Closed-walk bounds for the Γ-matrix Kitaev model on the ruby lattice with centred triangles, K = (3, 2, 2)

Spins 3/2, each with five anticommuting Hermitian matrices Γ that square to 1, sit on the infinite ruby lattice with centred triangles. Its 2D cell has eight sites (A1 to A6, B1, B2), and A6(0,1) is A6 shifted by (0,1) cells. Each cell's 18 bonds form three symmetry classes:
class 1, K₁ = 3: A1–A2, A1–A5, A2–A5, A3–A4, A3–A6, A4–A6 (making triangles)
class 2, K₂ = 2: A1–A3, A1–A6(0,1), A2–A3(1,0), A2–A4(0,1), A4–A5, A5–A6(1,0) (making hexagons)
class 3, K₃ = 2: A1–B2, A2–B2, A3–B1, A4–B1, A5–B2, A6–B1 (spokes, making three-arm stars)
A site uses a different Γ for each of its bonds in H = Σ K ΓᵢΓⱼ. Bound the ground-state energy per site, e, without assuming a flux sector.

Bounds are rounded outwards (lower ones down, upper ones up), and any percentage after “over” down. Gaps come from the printed bounds.

Kitaev's mapping turns H into free Majorana fermions with conserved bond signs uᵢⱼ = −uⱼᵢ = ±1. For the best signs, e = −⟨|ε|⟩/2, averaged over the eigenvalues ε of Mᵢⱼ = iKuᵢⱼ. Row sums show |ε| ≤ 12. The moments μₙ = ⟨εⁿ⟩ count closed walks, and odd loops cancel against their reverses. Let w₁, w₂, w₃, w₄, w₅, w₆, w₇ be the mean product of iu around these loops, from −1 (π flux) to 1:
w₁: A1–A2–A5–B2, six squares a cell
w₂: A1–A3–A4–A5, three squares a cell
w₃: A1–A2–B2–A5–A4–A3, twelve hexagons a cell
w₄: A1–A2–A5–A4–A6–A3, three hexagons a cell
w₅: A1–A2–A5–A4–B1–A3, six hexagons a cell
w₆: A1–A3–B1–A4–A5–B2, three hexagons a cell
w₇: A1–A3–A2(−1,0)–A4(−1,1)–A5(−1,1)–A6(0,1), one hexagon a cell
With ΣK² = 30 at A1 and 12 at B1,
  μ₂ = 51/2
  μ₄ = 2505/2 + 216w₁ + 108w₂
  μ₆ = 144219/2 + 20412w₁ + 15228w₂ + 2592w₃ + 1458w₄ + 1296w₅ + 288w₆ + 96w₇
  μ₈ = 8975985/2 + 1647216w₁ + 1561032w₂ + 428544w₃ + 229392w₄ + 190080w₅ + 39168w₆ + 19968w₇ + 134784v
where −1 ≤ v ≤ 1 averages the 60 further loops a cell that 8 steps can trace.

Cauchy–Schwarz gives e ≥ −√μ₂/2 ≥ −2.5249. An even polynomial that touches t = |ε| from above at 4 and 7 uses more:
  116816 + 13605t² − 158t⁴ + t⁶ − 74536t = (t − 4)²(t − 7)²(149 + 22t + t²) ≥ 0.
Averaging gives 74536⟨|ε|⟩ ≤ 337958 − 13716w₁ − 1836w₂ + 2592w₃ + 1458w₄ + 1296w₅ + 288w₆ + 96w₇, which is at most 359240, at w₁ = −1, w₂ = −1, w₃ = 1, w₄ = 1, w₅ = 1, w₆ = 1 and w₇ = 1. So e ≥ −6415/2662 > −2.4099.

For a trial sector, take u = 1 along each bond as listed, but −1 on A1–A2, A2–A5, A1–A6(0,1) and A4–B1, repeated in every cell. Then w₁ = −1, w₂ = −1, w₃ = 1, w₄ = 1, w₅ = −1, w₆ = 1 and w₇ = 1, and this sector has μ₄ = 1857/2 and μ₆ = 79215/2. Hölder's inequality gives e ≤ −√(μ₂³/μ₄)/2 ≤ −2.1129, and polynomials under |ε| of degree 8, 12 and 60 give −2.3051, −2.3511 and −2.3699. An uncertified band sum is −2.3700.

Any even polynomial above |ε| on [0, 12] bounds e from below once every loop is given its worst flux. A linear program picks one of each degree, and Sturm's theorem checks it. The last two columns describe the uncertified optimum, and like the gap they use the loop relations.
degree | loop types | e ≥ | with loop relations | relative gap to −2.3699 | touches at t | w₁, w₂, w₃, w₄
2 | 0 | −2.5249 | −2.5249 | 6.5% | 5.0 | –
4 | 2 | −2.4757 | −2.4757 | 4.5% | 4.8, 12.0 | −1, −1
6 | 7 | −2.4094 | −2.3879 | 0.76% | 3.4, 6.8 | −1, −1, 1, 1
8 | 15 | −2.4094 | −2.3846 | 0.62% | 3.3, 6.7, 12.0 | −1, −1, 1, 1
10 | 61 | −2.4094 | −2.3726 | 0.11% | 2.7, 5.2, 7.1 | −1.00, −0.99, 1.00, 1.00
12 | 298 | −2.4094 | −2.3721 | 0.093% | 2.6, 5.0, 7.1, 12.0 | −1, −1, 1, 1
Loops of types 1 and 4 merge into one of type 5, whose sign is their product. That relation requires −w₁ + w₄ + w₅ ≤ 1. Without the relations, the optimum at degree 6 has w₁ = −1, w₄ = 1 and w₅ = 1, which makes the left side 3.

The best lower bound is the table's entry for degree 12 with loop relations, from a separate polynomial that isn't printed. So −2.3721 ≤ e ≤ −2.3699. At degree 12 with the loop relations, w₁ ≥ −0.97 would force e ≥ −2.3686, so over 98% of those squares have π flux; and w₂ ≥ −0.91 would force e ≥ −2.3696, so over 95% of those squares have π flux; and w₃ ≤ 0.91 would force e ≥ −2.3696, so over 95% of those hexagons have zero flux. Only w₁, w₂ and w₃ were tested in this way.